Torsional levels of 1-chloro-1,1,2,2-tetrafluoroethane

Let φ be the Cl–C–C–H dihedral angle of 1-chloro-1,1,2,2-tetrafluoroethane (SMILES FC(F)C(F)(F)Cl). In cm⁻¹, on 2π-periodic functions,

H = −F d²/dφ² + V, F = 0.435, V = 942 + 38 cos φ − 47 cos 2φ + 850 cos 3φ + 7 cos 5φ.

V was fitted to MP2/def2-TZVP energies along a relaxed scan (rms error 8 cm⁻¹), and F to the inverse reduced moment of inertia; the rounded numbers define H. Let E₀ < E₁ < … be the levels whose states are even in φ. Bound the ground level E₀ and the spacings above it, and find what they prove about the shape of 1-chloro-1,1,2,2-tetrafluoroethane. All claims are about this model, not about experiment.

Bounds, including derived ones, the tabulated min U and any figure marked "at least", are rounded outwards (lower ones down, upper ones up). Percentages come from the printed numbers.

Between 0° and 180°, V peaks at 0° (1790.0) and 119° (1793.5). The well at 59° has V = 137.583 and V″ = 7456.90, so its harmonic quantum is √(2·0.435·7456.90) = 80.545 and its harmonic ground level 177.856. The well at 180° has V = 0.000 and V″ = 8051.00, so its harmonic quantum is √(2·0.435·8051.00) = 83.692 and its harmonic ground level 41.846.

For any S(φ), Barta's inequality with exp S gives E₀ ≥ min U, where U = V − 0.435(S″ + S′²). A cosine series S makes U a polynomial in cos φ, whose minimum is checked by Sturm's theorem.

S = −19 cos φ gives U ≈ 863.5 + 29.7 cos φ + 31.5 cos 2φ + 850.0 cos 3φ + 7.0 cos 5φ, with the minima 15.9 at 60° and 8.3 at 180°.

S = −40.64 cos φ + 13.737 cos 2φ gives a U with the minima 41.6610 at 65° and 41.5654 at 176°.

S = −41.798545 cos φ + 15.2297188 cos 2φ + 0.7886149 cos 3φ gives a U with the minima 41.594652 at 68°, 41.594651 at 173° and 41.594650 at 180°.

cosines in S | best min U found | distance to the upper bound 41.594750, relative to the zero-point energy 41.6 | time
1 | 8.2 | 80% | 70 ms
2 | 41.565 | 0.072% | 100 ms
3 | 41.594650 | 0.00024% | 200 ms

Excited levels need another argument. Keep cos mφ for m ≤ M. Within the omitted waves H ≥ 0.435m², and only the first 5 of them couple back, so a finite matrix bounds every level from below. That floor passes E₁ only from m ≈ √(177.6/0.435) = 20.2. The upper ends are Ritz values, and the results after this table use M = 60. Rows that would repeat the one above are left out.

M | E₀ | E₁ | time
10 | [−175, 78] | [−126, 208] | 10 ms
20 | [−40, 43] | [11, 179] | 20 ms
30 | [41.559, 41.604] | [172.2, 177.7] | 30 ms
40 | [41.594737, 41.594758] | [177.611922, 177.611930] | 40 ms
50 | [41.594749, 41.594750] | [177.611927, 177.611928] | 50 ms

In this table Barta's bound with 3 cosines is passed at M = 40. The lowest harmonic level, 41.846, is too high by at least 0.25.

With E₁ in [177.611927, 177.611928], the spacing E₁ − E₀ is 136.01 to 136.02. The same truncation works in the other sector, where the bounds are subtracted before rounding. Among sin mφ, the lowest level is 82.680 to 82.681 above E₀. E₀ is about 1748.4 below the lowest peak, at 0°.

Which levels belong to the well at 59°? A Ritz vector's residual, over the certified distance to the neighbouring levels, bounds the error in any probability (Davis–Kahan), here by 2×10⁻⁷. The weights from 0° to 119°, with its symmetric images, are:

level | energy | weight
E₀ | [41.594749, 41.594750] | ≤ 0.001
E₁ | [177.611927, 177.611928] | ≥ 0.999

So E₁ is the first of these levels to lie mostly in that range, and it is below the well's rim, 1793.5. That conformer of 1-chloro-1,1,2,2-tetrafluoroethane is 136.01 to 136.02 cm⁻¹ above the ground level. Against the well at 180°, the minima alone would say 137.58, and the harmonic levels 136.01.

Gaps and ratios use the printed bounds unless stated. Intermediate decimals and uncertified values are each rounded from full precision.